Temple's bound or Lehmann's? 4 electrons in 5 orbitals of CCl⁺ at 2.90 Å

CCl⁺, with its nuclei 2.90 Å apart along z. We keep 4 electrons in 5 atom-centred combinations of RHF/cc-pVDZ orbitals, and freeze the other 18. They are 1 = p(C→Cl), 2 = p(Cl→C), 3 = py(Cl), 4 = px(C), 5 = py(C).
H = Σ h_pq E_pq + ½ Σ (pq|rs) (E_pq E_rs − δ_qr E_ps), where E_pq = a†_p↑ a_q↑ + a†_p↓ a_q↓. It is defined by these rounded integrals, in millihartree, with h_pq = h_qp and (pq|rs) = (qp|rs) = (rs|pq). Any others are small, and are set to zero.
h11 = −1524, h22 = −1866, h33 = −1846, h44 = −1450, h55 = −1451, h12 = −40, h35 = −5
(11|11) = 606, (11|22) = 217, (11|33) = 194, (11|44) = 542, (11|55) = 542, (22|22) = 530, (22|33) = 478, (22|44) = 191, (22|55) = 191, (33|33) = 547, (33|44) = 175, (33|55) = 175, (44|44) = 610, (44|55) = 548, (55|55) = 610
(12|12) = 3, (14|14) = 32, (15|15) = 32, (23|23) = 30, (45|45) = 31
(11|12) = −4, (11|35) = −1, (22|12) = −2, (22|35) = −1, (33|12) = −4, (33|35) = −2, (44|12) = −7, (44|35) = −2, (55|12) = −7, (55|35) = −2
(13|23) = −1, (14|24) = −1, (15|23) = 2, (15|25) = −1

The aim is a narrow proved window on the lowest singlet level of one symmetry. The exact low levels and their states were computed first, by diagonalization. No proof relies on them, but they were used to pose the problem, and help to choose the symmetry, where to start, which bounds to try or keep and when to stop. A ket such as |02u0d⟩ is the normalized, spin-adapted configuration with those occupations n1, n2, …, where u and d are single electrons that raise and lower the running spin by ½ (Condon–Shortley phases, creators in orbital order). Numbers are shown rounded, so 0.00 need not be exactly zero, and bounds are rounded outwards. Any number whose inputs aren't all shown comes from unrounded values, and a list of the lowest or largest may stop within a tie.

Setting up
Every term of H conserves the parity of n4 and of n3 + n5. E₁ ≤ E₂ ≤ … are the levels of H on the 18 singlet configurations of 4 electrons with n4 even and n3 + n5 even.
Measure energies from ⟨02u0d|H|02u0d⟩ = 2h22 + h33 + h55 + (22|22) + 2(22|33) + 2(22|55) + (33|55) − (23|23) = −2·1866 − 1846 − 1451 + 530 + 2·478 + 2·191 + 175 − 30 = −5016. The mean field of |02u0d⟩, F_pq = h_pq + Σ_r n_r [(pq|rr) − ½(pr|rq)], has F11 = −373, F22 = −682, F33 = −471.5, F44 = −360.5, F55 = −589, F12 = −52 and F35 = −9.
The lowest diagonal energies:
  |02u0d⟩ at 0, |ud200⟩ at 15, |udu0d⟩ at 98, |uud0d⟩ at 154

A trial state for E₁
Let ψ be the normalized lowest state in a trial space of selected configurations, with the mean μ (an upper bound), the residual r = (H − μ)ψ and the variance σ² = |r|². Select |02u0d⟩. Then μ = 0.0 and σ² = 5745. Adding a configuration f, with residual r and Δ = H_ff − μ, should lower μ by the second-order gain √(Δ²/4 + r²) − Δ/2 ≈ r²/Δ. Each addition cancels its share of σ², but brings new residuals.
Candidates to add:
  |udu0d⟩ (p(Cl→C) → p(C→Cl)): r = −73.5, Δ = 98, gain 39, share 94%
Add it. Then μ = −39.37 and σ² = 2130. If the first level is E and the second is at least β > μ, then ⟨(H − E)(H − β)⟩ ≥ 0 gives Temple's bound E ≥ μ − σ²/(β − μ), whose last term is the loss.

How many states to follow
The eigenvalues θ₁ ≤ θ₂ ≤ … of H in a trial space of selected configurations (Ritz values) bound the levels from above. Their unit vectors φ_k, with the largest coefficient positive, have residuals r_k = (H − θ_k)φ_k outside that space. Select |02u0d⟩, |ud200⟩, |udu0d⟩, |20200⟩, |02200⟩ and |uud0d⟩. Their matrix's lower triangle:
  |02u0d⟩: 0
  |ud200⟩: −2, 15
  |udu0d⟩: −73.54, −12.73, 98
  |20200⟩: 0, −72.12, −2, 205
  |02200⟩: −12.7, −69.3, 0, 3, 521
  |uud0d⟩: 0, 0, −53.7, 3.5, 0, 154
The lowest Ritz values are −45.94, −14.75, 99.6 and 195.5, and |r₁|² = 1460. As no β can pass θ₂, Temple's bound for φ₁ must lose at least 1460/31.2 = 46. Lehmann's bound is Temple's for m states at once. If level m + 1 is at least β > θ_m, then levels 1 to m are at least the eigenvalues, in order, of the matrix L_kl = θ_k δ_kl − r_k·r_l/√((β − θ_k)(β − θ_l)).
Up to E₅, the exact levels have gaps of over 25 above E₁, E₂ and E₃. A proof was sought for each. To show Lehmann's bound, the gap above E₂ was picked, by comparing the results for two or more states. For comparison, first follow one state.

A lower bound on E₂
Onsager's argument, a short sum of squares and the bootstrap with a penalty were tried first, but gave no gap wide enough to keep. Gershgorin's theorem, with positive weights w, comes from a square (w_g c_f ± w_f c_g)² in the amplitudes of each two coupled configurations. Outside a chosen model space, it puts H above the diagonal matrix G_f = H_ff − R_f/w_f, with R_f = Σ |H_fg| w_g over the others outside. If the model space has m configurations, then by min-max level m + 1 is at least the lowest row G_f.
Take |02u0d⟩ as the model space. Equal weights give:
  |ud200⟩: 15 − (72.1 to |20200⟩ + 69.3 to |02200⟩ + 12.73 to |udu0d⟩ + 4.24 to 3 others) = −143.4
  |udu0d⟩: 98 − (76 to |20u0d⟩ + 54 to |uud0d⟩ + 13 to |ud200⟩ + 22 to 6 others) = −67
The other 15 rows are at least 17. So E₂ ≥ −144. No weights can lift every row above a configuration's second-order energy, the lowest root of t = H_ff − Σ H_fg²/(H_gg − t), since each neighbour g needs w_g ≥ |H_fg| w_f/(H_gg − t). The lowest root, for |ud200⟩, is t = 15 − 72²/(205 − t) − 69²/(521 − t) − 13²/(98 − t) − … = −19. The true limit for weights is −21 (computed), the lowest level outside the model space if every coupling is made negative. To reach a target t, start at w = 1 and keep raising each weight to the first whole number above R_f/(H_ff − t).
Take the target t = −25, which bisection finds to be the highest multiple of 5 that weights of up to 200 reach. Two rows fall short, needing 158.4/40 = 4.0 for |ud200⟩ and 165/123 = 1.3 for |udu0d⟩. The weights settle at 14 for |ud200⟩; 5 for |20200⟩; 4 for |udu0d⟩; 2 for |uud0d⟩ and |02200⟩; 1 elsewhere. For example:
  |ud200⟩: 15 − (72.1·5 to |20200⟩ + 69·2 to |02200⟩ + 55 to 4 others)/14 = −25
  |20200⟩: 205 − (72·14 to |ud200⟩ + 32 to |00220⟩ + 96 to 6 others)/5 = −22
So E₂ ≥ −25.

A trial state for E₁
Select |02u0d⟩, |ud200⟩, |udu0d⟩, |20200⟩, |02200⟩ and |uud0d⟩. Then μ = −45.9 and σ² = 1460. Here ψ = 0.81|02u0d⟩ + 0.49|udu0d⟩ + 0.29|ud200⟩ + 0.13|uud0d⟩ + 0.08|20200⟩ + 0.05|02200⟩. With β = −25, E₁ ≥ −45.9 − 1460/20.9 = −116.
Now follow two states.

A lower bound on E₃
Onsager's argument and a short sum of squares were tried first, but gave no gap wide enough to keep.
Take |02u0d⟩ and |ud200⟩ as the model space. Equal weights give:
  |udu0d⟩: 98 − (76.4 to |20u0d⟩ + 53.7 to |uud0d⟩ + 12.7 to |ud002⟩ + 9.4 to 5 others) = −54.2
  |uud0d⟩: 154 − (54 to |udu0d⟩ + 3.5 to |22000⟩ + 3.5 to |20200⟩ + 6.9 to 2 others) = 86
The other 14 rows are at least 89. So E₃ ≥ −55. The lowest root, for |udu0d⟩, is t = 98 − 54²/(154 − t) − 76²/(892 − t) − 13²/(988 − t) − … = 60. The true limit for weights is 60 (computed).
Take the target t = 50, which bisection finds to be the highest multiple of 10 that weights of up to 40 reach. One row falls short, needing 152/48 = 3.2 for |udu0d⟩. The weights settle at 7 for |udu0d⟩; 4 for |uud0d⟩; 1 elsewhere. For example:
  |udu0d⟩: 98 − (54·4 to |uud0d⟩ + 76 to |20u0d⟩ + 22 to 6 others)/7 = 53
  |uud0d⟩: 154 − (53.7·7 to |udu0d⟩ + 3.5 to |22000⟩ + 10 to 3 others)/4 = 57
So E₃ ≥ 50.

Trial states for E₁
Select |02u0d⟩, |ud200⟩, |udu0d⟩, |20200⟩, |02200⟩ and |uud0d⟩, and follow two states. Then θ = (−45.9, −14.7) and |r|² = (1460, 261). Here φ₁ = 0.81|02u0d⟩ + 0.49|udu0d⟩ + 0.29|ud200⟩ + 0.13|uud0d⟩ + …; φ₂ = 0.90|ud200⟩ + 0.29|20200⟩ − 0.29|02u0d⟩ + 0.11|02200⟩ + …. With β = 50, L11 = −45.9 − 1460/95.9 = −61.1, L22 = −14.75 − 261/64.75 = −18.8 and L12 = 104/√(95.9·64.75) = 1.3. Its eigenvalues give E₁ ≥ −61.2 and E₂ ≥ −18.8. From here, aim for a window of at most 1 on E₁.
Large residuals:
  |22000⟩: H_ff = 234, r₁ = 2.4, r₂ = 0.29·30 + 0.90·1.4 + 0.10·2 − 0.038·3.5 = 10
  |20u0d⟩: H_ff = 892, r₁ = −0.49·76 + 0.81·3 − 0.084·13 = −36, r₂ = 3.1
  |ud002⟩: H_ff = 988, r₁ = −0.49·12.7 = −6.2, r₂ = 1.3
  |02002⟩: H_ff = 286, r₁ = −0.81·13 − 0.49·2 + 0.13·3.5 = −11, r₂ = 3.8
This step's goal is to bring the window on E₁ below 0.92. Steps of fewer configurations were tried first, but the best of each size falls short of that. Add |20u0d⟩, |ud002⟩ and |02002⟩, the best three of these for the window on E₁. Then θ = (−47.779, −14.809) and |r|² = (27.3, 222). With β = 50, L11 = −47.7786 − 27.3/97.8 = −48.058, L22 = −14.8088 − 222/64.8 = −18.23 and L12 = −72.8/√(97.8·64.8) = −0.91. Its eigenvalues give E₁ ≥ −48.086 and E₂ ≥ −18.21.

Result
Here φ₁ = 0.80|02u0d⟩ + 0.50|udu0d⟩ + 0.28|ud200⟩ + 0.13|uud0d⟩ + …; φ₂ = 0.90|ud200⟩ + 0.29|20200⟩ − 0.28|02u0d⟩ + 0.11|02200⟩ + ….
So E₁ lies in [−48.086, −47.778], a window of 0.308. Also E₂ lies in [−18.21, −14.808]. Diagonalization gives E₁ = −47.863, E₂ = −15.64 and E₃ = 96 (computed). Even with the exact E₂ as β, Temple's bound for φ₁ would lose 27.3/32 = 0.85.

A second case: 5 electrons in a doublet, with the same Hamiltonian

The aim is a narrow proved window on the lowest doublet level of one symmetry. Again the exact levels and states were used to pose the problem, and help to choose the symmetry, where to start, which bounds to try or keep and when to stop.

Setting up
Every term of H conserves the parity of n4 and of n3 + n5. E₁ ≤ E₂ ≤ … are the levels of H on the 19 doublet configurations of 5 electrons with n4 odd and n3 + n5 even.
Measure energies from ⟨ud2u0|H|ud2u0⟩ = −5384. The mean field of |ud2u0⟩ has F11 = −91.5, F22 = −268.5, F33 = −467, F44 = −78, F55 = 148.5, F12 = −56.5 and F35 = −11.
The lowest diagonal energies:
  |ud2u0⟩ at 0, |02udu⟩ at 7.5, |uu2d0⟩ at 26, |02uud⟩ at 38.5

A trial state for E₁
Select |ud2u0⟩. Then μ = 0.0 and σ² = 13800.
Candidates to add:
  |202u0⟩ (p(Cl→C) → p(C→Cl)): r = −81, Δ = 525, gain 12, share 48%
  |uu2d0⟩: r = 28, Δ = 26, gain 18, share 6%
  |022u0⟩ (p(C→Cl) → p(Cl→C)): r = −78.5, Δ = 171, gain 31, share 45%
Add them all. Then μ = −49.2 and σ² = 302.

How many states to follow
Select |ud2u0⟩, |02udu⟩, |uu2d0⟩, |02uud⟩, |022u0⟩, |202u0⟩, |uduud⟩ and |ududu⟩. Their matrix's lower triangle:
  |ud2u0⟩: 0
  |02udu⟩: 1, 7.5
  |uu2d0⟩: 27.7, −1.7, 26
  |02uud⟩: 1.7, −26.85, 1, 38.5
  |022u0⟩: −78.5, 7.8, −1.2, 13.5, 171
  |202u0⟩: −81.3, 0, 1.2, 0, 3, 525
  |uduud⟩: 13.5, 0, 0, −82.7, 0, 1.7, 471.5
  |ududu⟩: 7.8, −82.7, 0, 0, 0, 1, −26.85, 440.5
The lowest Ritz values are −52.1, −21.6, 32.2, 40.6, 199.8 and 440.7, and |r₁|² = 160. As no β can pass θ₂, Temple's bound for φ₁ must lose at least 160/30.5 = 5.2.
Up to E₅, the exact levels have gaps of over 25 above E₁, E₂ and E₄. A proof was sought for each. To show Lehmann's bound, the gap above E₄ was picked, by comparing the results for two or more states. For comparison, first follow two states.

A lower bound on E₃
The bootstrap with a penalty was tried first, without success.
Take |ud2u0⟩ and |02udu⟩ as the model space. Equal weights give:
  |uu2d0⟩: 26 − (12.7 to |uuudd⟩ + 7.8 to |uuddu⟩ + 4.5 to |uudud⟩ + 3.4 to 3 others) = −2
  |02uud⟩: 38.5 − (82.7 to |uduud⟩ + 13.5 to |022u0⟩ + 13.5 to |020u2⟩ + 6.1 to 5 others) = −77.3
The other 15 rows are at least 153. So E₃ ≥ −78. The lowest root, for |02uud⟩, is t = 38.5 − 83²/(471.5 − t) − 13²/(171 − t) − 13²/(651 − t) − … = 22. The true limit for weights is 21 (computed).
Take the target t = 20, which bisection finds to be the highest multiple of 5 that weights of up to 99 reach. Two rows fall short, needing 28/6 = 4.7 for |uu2d0⟩ and 116/18.5 = 6.3 for |02uud⟩. The weights settle at 61 for |02uud⟩; 20 for |uu2d0⟩; 12 for |uduud⟩; 6 for |022u0⟩; 2 for |ududu⟩, |uuudd⟩, |uuddu⟩, |uudud⟩ and |020u2⟩; 1 elsewhere. For example:
  |uu2d0⟩: 26 − (61 to |02uud⟩ + 13·2 to |uuudd⟩ + 33 to 4 others)/20 = 20
  |02uud⟩: 38.5 − (83·12 to |uduud⟩ + 13·6 to |022u0⟩ + 54 to 6 others)/61 = 20
So E₃ ≥ 20.

Trial states for E₁
Select |ud2u0⟩, |02udu⟩, |uu2d0⟩, |02uud⟩, |022u0⟩, |202u0⟩, |uduud⟩ and |ududu⟩, and follow two states. Then θ = (−52.1, −21.6) and |r|² = (160, 394). Here φ₁ = 0.85|ud2u0⟩ + 0.31|022u0⟩ − 0.30|uu2d0⟩ − 0.21|02udu⟩ + …; φ₂ = 0.82|02udu⟩ + 0.46|02uud⟩ + 0.25|ud2u0⟩ + 0.15|ududu⟩ + …. With β = 20, L11 = −52.06 − 160/72.1 = −54.28, L22 = −21.56 − 394.4/41.56 = −31.05 and L12 = 177/√(72.1·41.56) = 3.2. Its eigenvalues give E₁ ≥ −54.72 and E₂ ≥ −30.7.
Now follow four states.

A lower bound on E₅
Take |ud2u0⟩, |02udu⟩, |02uud⟩ and |uu2d0⟩ as the model space. Equal weights give:
  |022u0⟩: 171 − (3 to |202u0⟩) = 168
  |ududu⟩: 440.5 − (85.6 to |20udu⟩ + 54 to |uuddu⟩ + 27 to |uduud⟩ + 50 to 7 others) = 224
The other 13 rows are at least 274. So E₅ ≥ 168. Unequal weights were also tried, and reach 170 (computed), but the simpler bound is kept.

Trial states for E₁
Select |ud2u0⟩, |02udu⟩, |uu2d0⟩, |02uud⟩, |022u0⟩, |202u0⟩, |uduud⟩ and |ududu⟩, and follow four states. Then θ = (−52.1, −21.6, 32.2, 40.6) and |r|² = (160, 394, 269, 204). Here φ₁ = 0.85|ud2u0⟩ + 0.31|022u0⟩ − 0.30|uu2d0⟩ − 0.21|02udu⟩ + …; φ₂ = 0.82|02udu⟩ + 0.46|02uud⟩ + 0.25|ud2u0⟩ + 0.15|ududu⟩ + …; φ₃ = 0.83|uu2d0⟩ − 0.39|02uud⟩ + 0.27|02udu⟩ + 0.22|ud2u0⟩ + …; φ₄ = 0.76|02uud⟩ + 0.44|uu2d0⟩ − 0.42|02udu⟩ + 0.18|ud2u0⟩ + …. With β = 168, L11 = −52.06 − 160/220 = −52.79, L22 = −21.559 − 394/189.6 = −23.64, L33 = 32.172 − 269/136 = 30.19, L44 = 40.61 − 204/127.4 = 39.01, L12 = 177/√(220·189.6) = 0.87, L14 = 79.6/√(220·127.4) = 0.48 and L24 = −112/√(189.6·127.4) = −0.72. The other entries are no larger than the last three. Its eigenvalues give E₁ ≥ −52.82, E₂ ≥ −23.63, E₃ ≥ 30.18 and E₄ ≥ 39.03.

Result
Here φ₁ = 0.85|ud2u0⟩ + 0.31|022u0⟩ − 0.30|uu2d0⟩ − 0.21|02udu⟩ + …; φ₂ = 0.82|02udu⟩ + 0.46|02uud⟩ + 0.25|ud2u0⟩ + 0.15|ududu⟩ + …; φ₃ = 0.83|uu2d0⟩ − 0.39|02uud⟩ + 0.27|02udu⟩ + 0.22|ud2u0⟩ + …; φ₄ = 0.76|02uud⟩ + 0.44|uu2d0⟩ − 0.42|02udu⟩ + 0.18|ud2u0⟩ + ….
So E₁ lies in [−52.82, −52.06], a window of 0.76. Also E₂ lies in [−23.63, −21.55], E₃ lies in [30.18, 32.18] and E₄ lies in [39.03, 40.61]. Diagonalization gives E₁ = −52.29, E₂ = −22.09, E₃ = 31.64, E₄ = 40.36 and E₅ = 200 (computed). Even with the exact E₂ as β, Temple's bound for φ₁ would lose 160/30 = 5.3.